Adsorbed layer on the square lattice, with a hard core, V₂, V₃, V₄ and V₅

The infinite square lattice consists of the integer points (x, y), with metric R² = x² + y². Each site has an occupation n = 0 or 1, and H = Σ V nᵢnⱼ, counting each pair once, with couplings labelled by symmetry class. No two particles may form a pair of class 1. The particles model adatoms on the hollow sites of an fcc(100) face, ignoring any lower symmetry of the substrate.

class | R² | example | pairs per site
1 | 1 | (0,0) to (1,0) | 2
2 | 2 | (0,0) to (1,1) | 2
3 | 4 | (0,0) to (2,0) | 2
4 | 5 | (0,0) to (2,1) | 4
5 | 8 | (0,0) to (2,2) | 2

Bound the least energy per site E₀ at each coverage θ from 0 to close packing, for (V₂, V₃, V₄, V₅) = (3, 1, −1, 1), (10, 6, −1, 3), (5, 1, 1, 4) and (6, 6, 5, 1).

With spatial averages θ = ⟨n⟩ and P = ⟨nᵢnⱼ⟩, the energy per site is E = 2V₂P₂ + 2V₃P₃ + 4V₄P₄ + 2V₅P₅. An inequality that holds in every state of a small cluster can be averaged over all the cluster's symmetry images. That makes it a linear constraint on these moments in any configuration, periodic or not. Below, a, b, c, … are the values on a cluster's sites, in order, and brackets give the classes of their pairs. Coexisting domains of two structures attain the chord between their points (θ, E). Kanamori's method proves a chord to be E₀ by writing E minus the chord as a sum of nonnegative terms.

For (3, 1, −1, 1), E = 6P₂ + 2P₃ − 4P₄ + 2P₅. A search of periodic cells suggests these structures, with moments (θ, P₂, P₃, P₄, P₅):
I: the empty lattice; (0, 0, 0, 0, 0); E = 0
II: particles only where 2x − y ≡ 0 mod 5 (5-site √5×√5 cell); (1/5, 0, 0, 1/10, 0); E = −2/5
III: particles only where 2x + y ≡ 0 mod 4 (4-site cell); (1/4, 0, 1/8, 1/8, 0); E = −1/4
IV: particles only where 2x − y ≡ 0, 3 mod 7 (7-site cell); (2/7, 1/14, 1/14, 1/7, 0); E = 0
V: particles only where x − y ≡ 0 mod 3 (3-site cell); (1/3, 1/6, 0, 1/6, 1/6); E = 2/3
VI: particles only where x − y ≡ 0, 2 mod 5 (5-site cell); (2/5, 3/10, 1/5, 1/10, 1/5); E = 11/5
VII: particles only where x + y ≡ 0 mod 2 (2-site √2×√2 cell); (1/2, 1/2, 1/2, 0, 1/2); E = 5

On the 4-site cluster a (−1,−1), b (0,0), c (1,0), d (0,1) [bc, bd excluded; ab, cd in class 2; ac, ad in 4], the integer N = b+c+d−a has ⟨N⟩ = 2θ and ⟨N²⟩ = 4θ − 4P₄, so N(N−1) ≥ 0 gives L₁ = θ − 2P₄ ≥ 0.
Chord I–II is exact, as E + 2θ = 2L₁ + 6P₂ + 2P₃ + 2P₅ ≥ 0.
On the centred square a (0,−1), b (−1,0), c (0,0), d (1,0), e (0,1) [ac, bc, cd, ce excluded; ab, ad, be, de in 2; ae, bd in 3], N = a+b+c+d+e has ⟨N⟩ = 5θ and ⟨N²⟩ = 5θ + 8P₂ + 4P₃, so (N−1)(N−2) ≥ 0 gives L₂ = 1 − 5θ + 4P₂ + 2P₃ ≥ 0.
Chord II–III is exact, as E − (3θ − 1) = 2L₁ + L₂ + 2P₂ + 2P₅ ≥ 0.
On the square a (0,0), b (1,0), c (0,1), d (1,1) [ab, ac, bd, cd excluded; ad, bc in 2], N = a+b+c+d has ⟨N⟩ = 4θ and ⟨N²⟩ = 4θ + 4P₂, so (N−1)(N−2) ≥ 0 gives L₃ = 1 − 4θ + 2P₂ ≥ 0.
Chord III–IV is exact, as E − (7θ − 2) = 2L₁ + L₂ + L₃ + 2P₅ ≥ 0.
On a (0,−1), b (0,0), c (1,0), d (2,0), e (0,1), f (1,1) [ab, bc, be, cd, cf, ef excluded; ac in 2; bd in 3; ad, af, de in 4], L₄ = ⟨ad(1−e)(1−f) + a(1−c)(1−d)(1−f) + d(1−a)(1−b)(1−e)⟩ = 2θ − P₂ − P₃ − 3P₄ ≥ 0.
On a (0,0), b (1,0), c (2,0), d (0,1), e (1,1), f (2,1), g (0,2), k (1,2), l (2,2) [ab, ad, bc, be, cf, de, dg, ef, ek, fl, gk, kl excluded; ae, bd, bf, ce, dk, eg, el, fk in 2; ac, ag, bk, cl, df, gl in 3; af, ak, bg, bl, cd, ck, dl, fg in 4; al, cg in 5], N = a+b+c+d+e+f+g+k+l has ⟨N⟩ = 9θ and ⟨N²⟩ = 9θ + 16P₂ + 12P₃ + 16P₄ + 4P₅, so (N−2)(N−3) ≥ 0 gives L₅ = 3 − 18θ + 8P₂ + 6P₃ + 8P₄ + 2P₅ ≥ 0.
Chord IV–V is exact, as E − (14θ − 4) = L₃ + 4L₄ + L₅ ≥ 0.
On a (0,0), b (1,0), c (2,0), d (1,1), e (0,2), f (2,2) [ab, bc, bd excluded; ad, cd, de, df in 2; ac, ae, cf, ef in 3; be, bf in 4; af, ce in 5], N = a+b+c−d+e+f has ⟨N⟩ = 4θ and ⟨N²⟩ = 6θ − 8P₂ + 8P₃ + 4P₄ + 4P₅, so (N−1)(N−2) ≥ 0 gives L₆ = 1 − 3θ − 4P₂ + 4P₃ + 2P₄ + 2P₅ ≥ 0.
Chord V–VI is exact, as E − (23θ − 7) = 6L₃ + 2L₄ + L₆ ≥ 0.
On (0,0), (1,1), (2,2) [ab, bc in 2; ac in 5], (a−b+c)(a−b+c−1) ≥ 0 gives L₇ = θ − 2P₂ + P₅ ≥ 0.
On (0,0), (2,0), (1,1) [ac, bc in 2; ab in 3], (a+b−c)(a+b−c−1) ≥ 0 gives L₈ = θ − 2P₂ + P₃ ≥ 0.
Chord VI–VII is exact, as E − (28θ − 9) = 9L₃ + (4/3)L₄ + 2L₇ + (10/3)L₈ ≥ 0.
Also 1/2 − θ = (1/2)L₃ + (1/3)L₄ + (1/3)L₈ + P₄, so VII is close-packed.

So at chemical potential μ the ground state has θ = 1/5 for −2 < μ < 3, θ = 1/4 for 3 < μ < 7, θ = 2/7 for 7 < μ < 14, θ = 1/3 for 14 < μ < 23 and θ = 2/5 for 23 < μ < 28. A linear program at fixed θ also bounds E₀, starting from the range that the one-site moment leaves each term alone (Fréchet's inequalities). The table gives its bound at the θ of II, III, IV, V, VI and VII as larger clusters are admitted, and the worst gap there, relative to |E| = 5 of VII.

θ | 1/5 | 1/4 | 2/7 | 1/3 | 2/5 | 1/2 | gap
each term alone (Fréchet) | −4/5 | −1 | −8/7 | −4/3 | −8/5 | −2 | 140%
plus L on ≤ 3 sites | −4/5 | −1 | −8/7 | −4/3 | −8/5 | −2 | 140%
plus L on ≤ 4 sites | −2/5 | −1/2 | −1/7 | 1/3 | 9/5 | 4 | 20%
plus L on ≤ 5 sites | −2/5 | −1/4 | 0 | 1/3 | 9/5 | 4 | 20%
plus L on ≤ 6 sites | −2/5 | −1/4 | 0 | 2/3 | 11/5 | 5 | 0
plus L on ≤ 9 sites | −2/5 | −1/4 | 0 | 2/3 | 11/5 | 5 | 0

For (10, 6, −1, 3), E = 20P₂ + 12P₃ − 4P₄ + 6P₅. The candidates are:
I: θ = 0, E = 0
II: θ = 1/5, E = −2/5
VIII: particles only where 2x − y ≡ 0, 3 mod 8 (8-site cell); (1/4, 1/16, 0, 1/8, 0); E = 3/4
IV: θ = 2/7, E = 12/7
V: θ = 1/3, E = 11/3
VI: θ = 2/5, E = 46/5
VII: θ = 1/2, E = 19

Chord I–II is exact, as E + 2θ = 2L₁ + 20P₂ + 12P₃ + 6P₅ ≥ 0.
Chord II–VIII is exact, as E − (23θ − 5) = 2L₁ + 5L₂ + 2P₃ + 6P₅ ≥ 0.
Chord VIII–IV is exact, as E − (27θ − 6) = 6L₁ + 3L₂ + L₅ + 4P₅ ≥ 0.
Chord IV–V is exact, as E − (41θ − 10) = 5L₁ + L₃ + 6L₄ + 3L₅ ≥ 0.
Chord V–VI is exact, as E − (83θ − 24) = 21L₃ + (10/3)L₄ + 3L₆ + (10/3)L₈ ≥ 0.
Chord VI–VII is exact, as E − (98θ − 30) = 30L₃ + (4/3)L₄ + 6L₇ + (40/3)L₈ ≥ 0.
So θ = 1/5 for −2 < μ < 23, θ = 1/4 for 23 < μ < 27, θ = 2/7 for 27 < μ < 41, θ = 1/3 for 41 < μ < 83 and θ = 2/5 for 83 < μ < 98. At θ = 1/2 the linear program's bound, with Fréchet's inequalities always kept, drops from 19 to 11 without L₃, 18 without L₄, 35/2 without L₇ and 17 without L₈. No other single L matters there.

For (5, 1, 1, 4), E = 10P₂ + 2P₃ + 4P₄ + 8P₅. The candidates are:
I: θ = 0, E = 0
IX: particles only at (0,0), with periods (3,0), (0,3) (9-site 3×3 cell); (1/9, 0, 0, 0, 0); E = 0
X: particles only where 3x + y ≡ 0 mod 6 (6-site cell); (1/6, 0, 1/12, 0, 0); E = 1/6
III: θ = 1/4, E = 3/4
XI: particles only where 3x + 2y ≡ 0, 1 mod 6 (6-site cell); (1/3, 1/6, 1/6, 1/12, 0); E = 7/3
VII: θ = 1/2, E = 10

Chord I–IX is exact, as E = 10P₂ + 2P₃ + 4P₄ + 8P₅ ≥ 0.
On the sites of L₅, N = a+b+c+d+e+f+g+k+l has ⟨N⟩ = 9θ and ⟨N²⟩ = 9θ + 16P₂ + 12P₃ + 16P₄ + 4P₅, so (N−1)(N−2) ≥ 0 gives L₉ = 1 − 9θ + 8P₂ + 6P₃ + 8P₄ + 2P₅ ≥ 0.
Chord IX–X is exact, as E − (3θ − 1/3) = (1/3)L₉ + (22/3)P₂ + (4/3)P₄ + (22/3)P₅ ≥ 0.
On a (0,0), b (1,0), c (0,1), d (1,1), e (2,1), f (1,2), g (2,2) [ab, ac, bd, cd, de, df, eg, fg excluded; ad, bc, be, cf, dg, ef in 2; bf, ce in 3; ae, af, bg, cg in 4; ag in 5], N = a+b+c+d+e+f+g has ⟨N⟩ = 7θ and ⟨N²⟩ = 7θ + 12P₂ + 4P₃ + 8P₄ + 2P₅, so (N−1)(N−2) ≥ 0 gives L₁₀ = 1 − 7θ + 6P₂ + 2P₃ + 4P₄ + P₅ ≥ 0.
Chord X–III is exact, as E − (7θ − 1) = L₁₀ + 4P₂ + 7P₅ ≥ 0.
On the sites of L₁₀, N = a+b+c+2d+e+f+g has ⟨N⟩ = 8θ and ⟨N²⟩ = 10θ + 16P₂ + 4P₃ + 8P₄ + 2P₅, so (N−2)(N−3) ≥ 0 gives L₁₁ = 3 − 15θ + 8P₂ + 2P₃ + 4P₄ + P₅ ≥ 0.
Chord III–XI is exact, as E − (19θ − 4) = L₃ + L₁₁ + 7P₅ ≥ 0.
On the parallelogram a (0,−1), b (0,0), c (2,0), d (2,1) [ab, cd excluded; bc in 3; ac, bd in 4; ad in 5], N = a+b+c+d has ⟨N⟩ = 4θ and ⟨N²⟩ = 4θ + 2P₃ + 4P₄ + 2P₅, so (N−1)(N−2) ≥ 0 gives L₁₂ = 1 − 4θ + P₃ + 2P₄ + P₅ ≥ 0.
Chord XI–VII is exact, as E − (46θ − 13) = 11L₃ + 6L₇ + 2L₁₂ ≥ 0.
So θ = 1/9 for 0 < μ < 3, θ = 1/6 for 3 < μ < 7, θ = 1/4 for 7 < μ < 19 and θ = 1/3 for 19 < μ < 46. At θ = 1/2 the linear program's bound drops from 10 to 89/11 without L₃. No other single L matters there.

For (6, 6, 5, 1), E = 12P₂ + 12P₃ + 20P₄ + 2P₅. The candidates are:
I: θ = 0, E = 0
IX: θ = 1/9, E = 0
XII: particles only where 3x − y ≡ 0 mod 8 (8-site cell); (1/8, 0, 0, 0, 1/16); E = 1/8
XIII: particles only at (0,0), (1,3), with periods (2,2), (−2,4) (12-site cell); (1/6, 1/24, 0, 0, 1/12); E = 2/3
XIV: particles only where x − y ≡ 0 mod 4 (4-site cell); (1/4, 1/8, 0, 0, 1/4); E = 2
XV: particles only at (0,0), (2,0), (1,1), (1,3), with periods (2,2), (−2,4) (12-site cell); (1/3, 5/24, 1/6, 0, 1/4); E = 5
XVI: particles only where 3x − y ≡ 0, 2, 4 mod 8 (8-site cell); (3/8, 1/4, 1/4, 0, 5/16); E = 53/8
XVII: particles only where 3x − y ≡ 0, 2, 4, 6 mod 10 (10-site √10×√10 cell); (2/5, 3/10, 3/10, 0, 3/10); E = 39/5
VII: θ = 1/2, E = 13

Chord I–IX is exact, as E = 12P₂ + 12P₃ + 20P₄ + 2P₅ ≥ 0.
Chord IX–XII is exact, as E − (9θ − 1) = L₉ + 4P₂ + 6P₃ + 12P₄ ≥ 0.
On a (−1,0), b (0,0), c (1,0), d (2,0), e (−1,1), f (0,1), g (1,1), k (2,1), l (0,2), m (1,2), add these lines, whose means follow the arrows:
  −(b + c + e + f + g + k + l + m) → −8θ
  be + bg + cf + ck + el + fm + gl + km → 8P₂
  bl + cm + eg + fk → 4P₃
  ag + al + bk + bm + ce + cl + df + dm + em + kl → 10P₄
  ek − ad → 0, in a further class 6, with R² = 9
Over 103 allowed states the least sum is −1, so L₁₃ = 1 − 8θ + 8P₂ + 4P₃ + 10P₄ ≥ 0.
Chord XII–XIII is exact, as E − (13θ − 3/2) = L₉ + (1/2)L₁₃ + 4P₃ + 7P₄ ≥ 0.
On a (0,0), b (1,0), c (2,0), d (0,1), e (2,1), f (0,2), g (1,2), k (2,2) [ab, ad, bc, ce, df, ek, fg, gk excluded; bd, be, dg, eg in 2; ac, af, bg, ck, de, fk in 3; ae, ag, bf, bk, cd, cg, dk, ef in 4; ak, cf in 5], N = a+b+c+d+e+f+g+k has ⟨N⟩ = 8θ and ⟨N²⟩ = 8θ + 8P₂ + 12P₃ + 16P₄ + 4P₅, so (N−1)(N−2) ≥ 0 gives L₁₄ = 1 − 8θ + 4P₂ + 6P₃ + 8P₄ + 2P₅ ≥ 0.
Chord XIII–XIV is exact, as E − (16θ − 2) = L₁₃ + L₁₄ + 2P₃ + 2P₄ ≥ 0.
On the sites of L₁₄, N = a+b+c+d+e+f+g+k has ⟨N⟩ = 8θ and ⟨N²⟩ = 8θ + 8P₂ + 12P₃ + 16P₄ + 4P₅, so (N−2)(N−3) ≥ 0 gives L₁₅ = 3 − 16θ + 4P₂ + 6P₃ + 8P₄ + 2P₅ ≥ 0.
On a (0,−1), b (1,−1), c (−1,0), d (0,0), e (1,0), f (2,0), g (0,1), k (1,1), add:
  −2(c + d + e + f) − 3(a + b + g + k) → −20θ
  ac + ae + bd + bf + cg + dk + eg + fk → 8P₂
  2(ag + bk) + ce + df → 6P₃
  2(af + ak + bc + bg + ck + fg) → 12P₄
Over 52 allowed states the least sum is −4, so L₁₆ = 2 − 10θ + 4P₂ + 3P₃ + 6P₄ ≥ 0.
Chord XIV–XV is exact, as E − (36θ − 7) = L₁₅ + 2L₁₆ ≥ 0.
On a (−1,0), b (0,0), c (1,0), d (0,2) [ab, bc excluded; ac, bd in 3; ad, cd in 4], N = a+b+c+d has ⟨N⟩ = 4θ and ⟨N²⟩ = 4θ + 4P₃ + 4P₄, so (N−1)(N−2) ≥ 0 gives L₁₇ = 1 − 4θ + 2P₃ + 2P₄ ≥ 0.
On a (0,0), b (1,0), c (2,0), d (0,1), e (1,1), f (2,1), g (0,2), k (1,2), l (2,2), add:
  −6(a + c + e + g + l) − 8(b + d + f + k) → −62θ
  4(bd + bf + dk + fk) + 2(ae + ce + eg + el) → 24P₂
  4(bk + df) + 2(ac + ag + cl + gl) → 16P₃
  3(af + ak + bg + bl + cd + ck + dl + fg) → 24P₄
  2(al + cg) → 4P₅
Over 63 allowed states the least sum is −12, so L₁₈ = 6 − 31θ + 12P₂ + 8P₃ + 12P₄ + 2P₅ ≥ 0.
Chord XV–XVI is exact, as E − (39θ − 8) = 2L₁₇ + L₁₈ + 4P₄ ≥ 0.
On the sites of L₅, N = a+b+c+d+e+f+g+k+l has ⟨N⟩ = 9θ and ⟨N²⟩ = 9θ + 16P₂ + 12P₃ + 16P₄ + 4P₅, so (N−3)(N−4) ≥ 0 gives L₁₉ = 6 − 27θ + 8P₂ + 6P₃ + 8P₄ + 2P₅ ≥ 0.
Chord XVI–XVII is exact, as E − (47θ − 11) = 2L₃ + 3L₁₇ + L₁₉ + 6P₄ ≥ 0.
Chord XVII–VII is exact, as E − (52θ − 13) = 6L₃ + 2L₁₂ + 5L₁₇ + 6P₄ ≥ 0.
So θ = 1/9 for 0 < μ < 9, θ = 1/8 for 9 < μ < 13, θ = 1/6 for 13 < μ < 16, θ = 1/4 for 16 < μ < 36, θ = 1/3 for 36 < μ < 39, θ = 3/8 for 39 < μ < 47 and θ = 2/5 for 47 < μ < 52. At θ = 1/2 the linear program's bound drops from 13 to 49/4 without L₃. No other single L matters there.

The searches whose results were kept took 0.4 s.